Ground-state conditions on ⟨X⟩ for the transverse-field Ising antiferromagnet on the pendant-spin triangular lattice, J = (1, 1), h = 1.2

Spins 1/2 with Pauli matrices X, Y, Z sit on the infinite triangular lattice with one extra site hanging from every site. Its 2D cell has two sites (A, B), and A(1,0) is A shifted by (1,0) cells. Each cell's four bonds form two symmetry classes:
class 1, J₁ = 1: A–A(1,0), A–A(0,1), A–A(1,−1) (making a connected net)
class 2, J₂ = 1: A–B (to the pendant sites, making dimers)
H = Σ J ZᵢZⱼ − h Σ Xᵢ counts each bond once, with h = 1.2. Bound x(B), the mean of ⟨X⟩ over the B sites, from both sides, for every periodic state that has the least energy per site, e.

Bounds and ranges are rounded outwards (lower ends down, upper ends up). Widths and percentages come from the printed numbers.

Let z₁, z₂ be the means of ⟨ZZ⟩ over each class and x(A), x(B) those of ⟨X⟩ over each letter's sites. Then e = 1.5 z₁ + 0.5 z₂ − 0.6 x(A) − 0.6 x(B). A ground state is stationary, ⟨[H, O]⟩ = 0 for any local O. It is also stable, ⟨P†[H, P]⟩ ≥ 0, as no local operator P can lower its energy (Bratteli–Kishimoto–Robinson). Both conditions are linear in the state, so they survive averaging over symmetries.

Call B site 0 and its neighbour A site 1. Then
  [H, Z₀]/2i = 1.2 Y₀
  [H, Y₀]/2i = −1.2 Z₀ − X₀Z₁
For P = aZ₀ + ibY₀, stability reads a²(1.2 x(B)) + 2ab(1.2) + b²(1.2 x(B) − z₂) ≥ 0 for all real a and b. So x(B) > 0 and, since |⟨ZZ⟩| ≤ 1, the determinant gives 1.2 x(B)² + x(B) ≥ 1.2. That alone proves x(B) ≥ 0.666.
Stationarity of Y₀Z₁, with equivalent strings merged, is
  −x(B) + 1.2 ⟨Y₀Y₁⟩ − 1.2 z₂ = 0.

Any state bounds e from above. These repeat a unit along the given cell vectors, perhaps with commuting or disjoint gates on top, so that interval arithmetic can evaluate them on the infinite lattice.
optimized unit | repeated by | e ≤
six unentangled spins | (1,1) (1,−2) | −1.4890
six spins with 12 commuting gates exp(−iθSᶻSᶻ), one a bond, in local axes | (1,1) (1,−2) | −1.5369
one 12-site cluster | (3,−3) (1,1) | −1.5318
one 16-site and two 1-site clusters joined by three 4-site gates | (3,0) (0,3) | −1.5436

The matrix ⟨P†Q⟩ over any list of operators is positive semidefinite in every state. A ground state averaged over symmetries keeps its energy, so entries can be equated under translations and 12 point operations, and many vanish or coincide by spin symmetries and time reversal. Optimizing over the remaining entries, or moments, is a semidefinite program, whose dual certificate is verified in interval arithmetic. Lists are centred on A and B, with 1 included, and reach is the sum of an operator's sites' distances from the centre, in bonds. This positivity uses X, Y, Z to reach 2 (78+24); H's own bond strings to reach 2 (13+1); other Pauli strings on bonds to reach 1 (56+8); products of spins two steps apart to reach 2 (297+54). Stability uses X, Y, Z to reach 2 (78+24); bond strings to reach 1 (63+9). The equations come from those short products O of two listed operators whose commutator needs no new moment. Each row minimizes and maximizes x(B), and also e where no trial energy is assumed.
row | constraints | moments | equations | x(B) | width, of the possible 2 | e | seconds for x(B)
1 | positivity, and e at most the unentangled state's | 906 | 0 | 0.544 to 0.993 | 22% | ≥ −1.5718 | 3
2 | positivity, and e at most the best trial state's | 906 | 0 | 0.689 to 0.955 | 13% | ≥ −1.5718 | 3
3 | positivity and stationarity, with no trial state | 906 | 54 | −0.905 to 0.909 | 91% | −1.5698 to 2.3362 | 2
4 | row 3, and stability for P on one site | 906 | 54 | 0.786 to 0.909 | 6.2% | −1.5698 to −1.2260 | 3
5 | row 3, and stability for sums of one-site operators | 954 | 67 | 0.801 to 0.905 | 5.2% | −1.5698 to −1.3774 | 4
6 | row 5, with bond strings in those sums | 1142 | 108 | 0.815 to 0.902 | 4.4% | −1.5696 to −1.4423 | 5
7 | row 6 without stationarity | 1142 | 0 | 0.812 to 0.905 | 4.7% | −1.5714 to −1.4238 | 5
8 | row 6, and e at most the best trial state's | 1142 | 108 | 0.827 to 0.880 | 2.7% | ≥ −1.5696 | 5
9 | row 8 with longer lists | 3344 | 298 | 0.830 to 0.875 | 2.3% | ≥ −1.5639 | 46

Row 9 takes X, Y, Z to reach 3 (168+78); H's own bond strings to reach 6 (109+49); other Pauli strings on bonds to reach 2 (104+8) for positivity and X, Y, Z to reach 3 (168+78); bond strings to reach 2 (117+9) for stability. The trial energy alone (row 2) leaves a window of 0.266, stability and stationarity alone (row 6) leave 0.087, and together (row 8) they leave 0.053. With no wavefunction at all, the conditions prove e ≤ −1.4423, which is weaker than even the unentangled state.

The rows' certificates aren't printed. Row 9 gives the best lower bound on e, and a trial state the best upper one. So −1.5639 ≤ e ≤ −1.5436, which is 0.0546 to 0.0749 below the unentangled state's −1.4890. Diagonalizing 16 sites with periods (3,−2) (1,2) gives an uncertified −1.4776, which the upper bound rules out for the infinite lattice.
The result is 0.830 ≤ x(B) ≤ 0.875, from row 9. The unentangled state has 0.830, and the best trial state has 0.848. Row 8 also bounds other symmetry-averaged means:
mean | proved range
z₁ | −0.313 to −0.249
z₂ | −0.531 to −0.459
x(A) | 0.522 to 0.688
ZZ on A–B(1,0) (2 steps apart) | 0.146 to 0.203
ZZ on A–A(1,1) (2 steps apart) | 0.191 to 0.611
ZZ on A–B(1,1) (3 steps apart) | −0.401 to −0.115

At other fields, row 6 needs no trial state to give:
h | x(B) | e | width of e's range, relative to its lower end
0.45 | 0.418 to 0.614 | −1.1109 to −0.7872 | 29%
0.7 | 0.595 to 0.769 | −1.2392 to −0.9980 | 19%
0.95 | 0.725 to 0.854 | −1.3946 to −1.2175 | 13%
1.45 | 0.874 to 0.932 | −1.7599 to −1.6708 | 5.1%
1.7 | 0.913 to 0.950 | −1.9628 to −1.9024 | 3.1%
2.2 | 0.957 to 0.971 | −2.3979 to −2.3720 | 1.1%